A sum of squares for a compass model on an infinite decorated chain of three sites per cell

Each site has a spin ½ with Pauli matrices X, Y, Z, and a string is a product of these. H is the sum of h over all shifts of the site numbers by multiples of 3. Enclose the ground-state energy per cell, e₀, for
  (a) h = −X₁X₂ − Z₁Z₄ − Y₁Y₅ − 3Z₂Z₃ − X₂X₄ − 3Z₂Z₅
  (b) h = −Y₁Y₂ − X₁X₄ − X₁X₅ − Z₂Z₃ − Z₂Z₄ − X₂X₅

Bounds are rounded outwards (lower ones down, upper ones up). Unless stated otherwise, percentages come from the rounded numbers as printed.

(a) Giving each term its own lowest eigenvalue, e₀ ≥ −10. The aim is to write the energy as a constant plus squares A†A, whose means cannot be negative. H is unchanged by shifts. Average the ground state over them, and write ≃ between operators that then have equal means. In A†A, two strings with real coefficients leave a cross term only if they commute, and a relative factor i reverses that. Take
  A₁ = 10 − 2Z₁Z₄ − 2Y₁Y₅ − 5Z₂Z₅ − 2X₄X₅ − 3Z₅Z₆ + iY₂Z₃X₄
    A₁†A₁ = 147 − 40Z₁Z₄ − 40Y₁Y₅ − 100Z₂Z₅ − 40X₄X₅ − 60Z₅Z₆ + 20Z₁Z₂Z₄Z₅ + 12Z₁Z₄Z₅Z₆ + 4Z₁Y₂Z₃Y₄ + 30Z₂Z₆ − 10X₂Z₃X₄Z₅ ≃ 147 − 40Z₁Z₄ − 40Y₁Y₅ − 100Z₂Z₅ − 40X₁X₂ − 60Z₂Z₃ + 20Z₁Z₂Z₄Z₅ + 12Z₁Z₄Z₅Z₆ + 4Z₁Y₂Z₃Y₄ + 30Z₂Z₆ − 10X₂Z₃X₄Z₅
  A₂ = 6Z₁Z₄ + 3X₂X₄ − 6Z₅Z₆ + 2iY₂Z₃X₄
    A₂†A₂ = 85 − 72Z₁Z₄Z₅Z₆ − 24Z₁Y₂Z₃Y₄ − 36X₂X₄Z₅Z₆ − 12Z₂Z₃
  A₃ = 10 − 5Z₂Z₃ − 4X₂X₄ − 2iY₂X₄Z₅ − 3Z₂Z₆
    A₃†A₃ = 154 − 100Z₂Z₃ − 80X₂X₄ − 60Z₂Z₆ + 20X₂Z₃X₄Z₅ + 30Z₃Z₆ − 16Z₂Z₅ + 12X₂X₄Z₅Z₆
Let W = 6A₁†A₁ + A₂†A₂ + 3A₃†A₃, and compare it with the energy term by term:
operator | coefficient in W | in 240h
X₁X₂ | 6·(−40) = −240 | −240
Z₁Z₄ | 6·(−40) = −240 | −240
Y₁Y₅ | 6·(−40) = −240 | −240
Z₂Z₃ | 6·(−60) − 12 + 3·(−100) = −672 | −720
X₂X₄ | 3·(−80) = −240 | −240
Z₂Z₅ | 6·(−100) + 3·(−16) = −648 | −720
Z₁Z₂Z₄Z₅ | 6·20 = 120 | 0
Z₁Z₄Z₅Z₆ | 6·12 − 72 = 0 | 0
Z₁Y₂Z₃Y₄ | 6·4 − 24 = 0 | 0
Z₂Z₆ | 6·30 + 3·(−60) = 0 | 0
X₂Z₃X₄Z₅ | 6·(−10) + 3·20 = 0 | 0
X₂X₄Z₅Z₆ | −36 + 3·12 = 0 | 0
Z₃Z₆ | 3·30 = 90 | 0
1 | 6·147 + 85 + 3·154 = 1429 | 0
So 240h ≃ W − 1429 − 48Z₂Z₃ − 72Z₂Z₅ − 120Z₁Z₂Z₄Z₅ − 90Z₃Z₆. As ⟨W⟩ ≥ 0 and no string's mean exceeds 1 in size, e₀ ≥ (−1429 − 48 − 72 − 120 − 90)/240 = −1759/240 ≥ −7.3292.

For an upper bound, take the uniform mixture with Z₂Z₃ = Z₁Z₄ = Z₂Z₅ = 1, repeated every three sites. Only products of the fixed strings have nonzero means, so ⟨X₁X₂⟩ = ⟨Y₁Y₅⟩ = ⟨X₂X₄⟩ = 0. This gives ⟨h⟩ = −1 − 3 − 3 = −7.

Hence −7.3292 ≤ e₀ ≤ −7, a gap of 4.7% of the trial energy's depth below the spectrum's mean (at 0). A ring of 12 sites gives −7.141 (uncertified). Of the unrounded lower bound's slack in that ring, in shares rounded to add up, the squares in turn hold 47%, 4%, 38%, and the leftover terms 11%.

(b) Term by term, e₀ ≥ −6. Average as before. Take
  A₁ = 4 − 10X₂X₅ + 3iX₂Y₄Z₅ − 4iX₂Y₅Z₆ + 5X₁X₂
    A₁†A₁ = 166 − 80X₂X₅ + 40X₁X₂ − 60Y₄Y₅ − 80Z₅Z₆ − 100X₁X₅ ≃ 166 − 80X₂X₅ + 40X₁X₂ − 60Y₁Y₂ − 80Z₂Z₃ − 100X₁X₅
  A₂ = 6 − Y₁Y₂ − 4X₁X₄ − 4Z₂Z₄ − 2X₄X₅
    A₂² = 73 − 12Y₁Y₂ − 48X₁X₄ − 48Z₂Z₄ − 24X₄X₅ + 4Y₁Y₂X₄X₅ + 16X₁X₅ ≃ 73 − 12Y₁Y₂ − 48X₁X₄ − 48Z₂Z₄ − 24X₁X₂ + 4Y₁Y₂X₄X₅ + 16X₁X₅
Let W = 3A₁†A₁ + 5A₂²:
operator | in W | in 240h
Y₁Y₂ | 3·(−60) + 5·(−12) = −240 | −240
X₁X₄ | 5·(−48) = −240 | −240
X₁X₅ | 3·(−100) + 5·16 = −220 | −240
Z₂Z₃ | 3·(−80) = −240 | −240
Z₂Z₄ | 5·(−48) = −240 | −240
X₂X₅ | 3·(−80) = −240 | −240
X₁X₂ | 3·40 + 5·(−24) = 0 | 0
Y₁Y₂X₄X₅ | 5·4 = 20 | 0
1 | 3·166 + 5·73 = 863 | 0
So 240h ≃ W − 863 − 20X₁X₅ − 20Y₁Y₂X₄X₅. Thus e₀ ≥ (−863 − 20 − 20)/240 = −3.7625.

For an upper bound, take the state (unnormalized, with Z = 1 on ↑), repeated every three sites:
  3|↑↓↑⟩ − 3|↑↓↓⟩ − 4|↓↓↑⟩ + 5|↓↓↓⟩ on sites 2, 3 and 4, with ⟨X₂⟩ = −54/59, ⟨Y₂⟩ = ⟨Y₄⟩ = 0, ⟨X₄⟩ = −58/59, ⟨Z₂Z₃⟩ = 23/59, ⟨Z₂Z₄⟩ = 9/59
A term's mean is the product of its parts' means in the blocks. This gives ⟨h⟩ = −(−58/59)·(−58/59) − (−58/59)·(−54/59) − 23/59 − 9/59 − (−54/59)·(−54/59) ≤ −3.2461.

Hence −3.7625 ≤ e₀ ≤ −3.2461, a gap of 16% of the trial energy's depth below the spectrum's mean (at 0). A ring of 12 sites gives −3.358. The squares hold 32%, 48%, and the leftover terms 20%.